Bounding H² instead of H: five Pauli strings on three qubits

Each site has a spin ½ with Pauli matrices X, Y, Z, and a string is a product of these. Enclose the lowest eigenvalue E₀ of
  (a) H = 2Z₁X₂ − 3Y₁X₃ + 3Z₂X₃ + 3Z₂Y₃ + 4Z₁Z₂Z₃
  (b) H = −Z₁X₂ − Y₁X₃ + Z₂X₃ + Z₂Y₃ + Z₁Z₂Z₃
  (c) H = 4Z₁X₂ − 2Y₁X₃ + Z₂X₃ + 4Z₂Y₃ − 2Z₁Z₂Z₃
  (d) H = Z₁X₂ − Y₁X₃ + 2Z₂X₃ + Z₂Y₃ + 2Z₁Z₂Z₃

Bounds are rounded outwards (lower ones down, upper ones up). Percentages come from the rounded numbers as printed.

(a) A sum Σ aP of mutually anticommuting strings squares to Σ a², so it is at least −√(Σ a²). Splitting the terms into such groups,
  2Z₁X₂ + 3Z₂X₃ + 4Z₁Z₂Z₃ + 3Z₂Y₃ ≥ −√(4 + 9 + 16 + 9) = −√38
  −3Y₁X₃ ≥ −3
and E₀ ≥ −3 − √38 ≥ −9.1645.

In H², only commuting pairs leave cross terms:
  2(−3Y₁X₃)(3Z₂X₃) = −18Y₁Z₂
  2(−3Y₁X₃)(4Z₁Z₂Z₃) = −24X₁Z₂Y₃
So H² = 47 − 18Y₁Z₂ − 24X₁Z₂Y₃.

Grouping again,
  −18Y₁Z₂ − 24X₁Z₂Y₃ ≤ √(324 + 576) = 30
Thus H² ≤ 77 and E₀ ≥ −√77 ≥ −8.7750.

For an upper bound, take the state (unnormalized, with Z = 1 on ↑):
  (2 − 3i)|↑↑↓⟩ + (1 + 7i)|↑↓↑⟩ + (−1 + 3i)|↑↓↓⟩ + (2 + 2i)|↓↑↑⟩ + (−1 − i)|↓↑↓⟩ + (−2 + 2i)|↓↓↑⟩ − 7|↓↓↓⟩ on sites 1, 2 and 3, with ⟨Y₁X₃⟩ = 9/10, ⟨Z₁X₂⟩ = −9/35, ⟨Z₂X₃⟩ = −19/35, ⟨Z₂Y₃⟩ = −12/35, ⟨Z₁Z₂Z₃⟩ = −5/7
This gives ⟨H⟩ = 2·(−9/35) − 3·(9/10) + 3·(−19/35) + 3·(−12/35) + 4·(−5/7) = −611/70 ≤ −8.7285.

Hence −8.7750 ≤ E₀ ≤ −8.7285, a gap of 0.53% of the trial energy's depth below the spectrum's mean (at 0). Numerically (uncertified) E₀ ≈ −8.77496, so the upper bound has all of the slack, but for rounding.

(b) Grouping the terms,
  −Z₁X₂ + Z₂X₃ + Z₁Z₂Z₃ + Z₂Y₃ ≥ −√(1 + 1 + 1 + 1) = −2
  −Y₁X₃ ≥ −1
and E₀ ≥ −3.

The cross terms are
  2(−Y₁X₃)(Z₂X₃) = −2Y₁Z₂
  2(−Y₁X₃)(Z₁Z₂Z₃) = −2X₁Z₂Y₃
So H² = 5 − 2Y₁Z₂ − 2X₁Z₂Y₃.

Grouping again,
  −2Y₁Z₂ − 2X₁Z₂Y₃ ≤ √(4 + 4) = 2√2
Thus H² ≤ 5 + 2√2 and E₀ ≥ −2.798.

For an upper bound, start from the uniform mixture with Y₁X₃ = 1, Z₁Z₂Z₃ = −1. With c = cos θ and s = sin θ, U = exp(iθG/2) has U†PU = cP + i·sPG if P anticommutes with G. Apply U in turn for
  G = Z₁Y₃, c₁ = 21/29, s₁ = −20/29
  G = Y₁Z₂Z₃, c₂ = 12/13, s₂ = 5/13
  G = X₁X₂X₃, c₃ = 12/13, s₃ = −5/13
Only products of the fixed strings have nonzero means in the starting state, so ⟨Z₁X₂⟩ = −c₂s₃ = 60/169, ⟨Y₁X₃⟩ = c₂c₃ = 144/169, ⟨Z₂X₃⟩ = s₁c₂c₃ = −2880/4901, ⟨Z₂Y₃⟩ = −s₂ = −5/13, ⟨Z₁Z₂Z₃⟩ = −c₁c₂c₃ = −3024/4901. This gives ⟨H⟩ = −60/169 − 144/169 − 2880/4901 − 5/13 − 3024/4901 ≤ −2.7963.

Hence −2.798 ≤ E₀ ≤ −2.7963, a gap of 0.061% of the trial energy's depth below the spectrum's mean (at 0). Numerically E₀ ≈ −2.79793, so the upper bound has 96% of the slack.

(c) Grouping the terms,
  4Z₁X₂ + Z₂X₃ − 2Z₁Z₂Z₃ + 4Z₂Y₃ ≥ −√(16 + 1 + 4 + 16) = −√37
  −2Y₁X₃ ≥ −2
and E₀ ≥ −2 − √37 ≥ −8.0828.

The cross terms are
  2(−2Y₁X₃)(Z₂X₃) = −4Y₁Z₂
  2(−2Y₁X₃)(−2Z₁Z₂Z₃) = 8X₁Z₂Y₃
So H² = 41 − 4Y₁Z₂ + 8X₁Z₂Y₃.

Grouping again,
  −4Y₁Z₂ + 8X₁Z₂Y₃ ≤ √(16 + 64) = 4√5
Thus H² ≤ 41 + 4√5 and E₀ ≥ −7.0672.

For an upper bound, take the state:
  −7i|↑↑↑⟩ + (−1 + 2i)|↑↑↓⟩ + (−1 + 4i)|↑↓↑⟩ + (−4 − 2i)|↑↓↓⟩ + (−1 + i)|↓↑↑⟩ + 7|↓↑↓⟩ − 4i|↓↓↑⟩ + (4 − i)|↓↓↓⟩ on sites 1, 2 and 3, with ⟨Y₁X₃⟩ = 102/175, ⟨Z₁X₂⟩ = −104/175, ⟨Z₂X₃⟩ = −6/25, ⟨Z₂Y₃⟩ = −96/175, ⟨Z₁Z₂Z₃⟩ = 93/175
This gives ⟨H⟩ = 4·(−104/175) − 2·(102/175) − 6/25 + 4·(−96/175) − 2·(93/175) = −7.04.

Hence −7.0672 ≤ E₀ ≤ −7.04, a gap of 0.39% of the trial energy's depth below the spectrum's mean (at 0). Numerically E₀ ≈ −7.0671, so the upper bound has over 99% of the slack.

(d) Grouping the terms,
  Z₁X₂ + 2Z₂X₃ + 2Z₁Z₂Z₃ + Z₂Y₃ ≥ −√(1 + 4 + 4 + 1) = −√10
  −Y₁X₃ ≥ −1
and E₀ ≥ −1 − √10 ≥ −4.1623.

The cross terms are
  2(−Y₁X₃)(2Z₂X₃) = −4Y₁Z₂
  2(−Y₁X₃)(2Z₁Z₂Z₃) = −4X₁Z₂Y₃
So H² = 11 − 4Y₁Z₂ − 4X₁Z₂Y₃.

Grouping again,
  −4Y₁Z₂ − 4X₁Z₂Y₃ ≤ √(16 + 16) = 4√2
Thus H² ≤ 11 + 4√2 and E₀ ≥ −4.0813.

For an upper bound, start from the uniform mixture with Y₁X₃ = 1, Z₁Z₂Z₃ = −1. Apply U in turn for
  G = Z₁Y₃, c₁ = 21/29, s₁ = −20/29
  G = X₁X₂X₃, c₂ = 24/25, s₂ = 7/25
  G = Y₁Z₂Z₃, c₃ = 24/25, s₃ = 7/25
Then ⟨Z₁X₂⟩ = −s₂ = −7/25, ⟨Y₁X₃⟩ = c₂c₃ = 576/625, ⟨Z₂X₃⟩ = s₁c₂c₃ = −2304/3625, ⟨Z₂Y₃⟩ = −c₂s₃ = −168/625, ⟨Z₁Z₂Z₃⟩ = −c₁c₂c₃ = −12096/18125. This gives ⟨H⟩ = −7/25 − 576/625 + 2·(−2304/3625) − 168/625 + 2·(−12096/18125) ≤ −4.0763.

Hence −4.0813 ≤ E₀ ≤ −4.0763, a gap of 0.12% of the trial energy's depth below the spectrum's mean (at 0). Numerically E₀ ≈ −4.08128, so the upper bound has over 99% of the slack.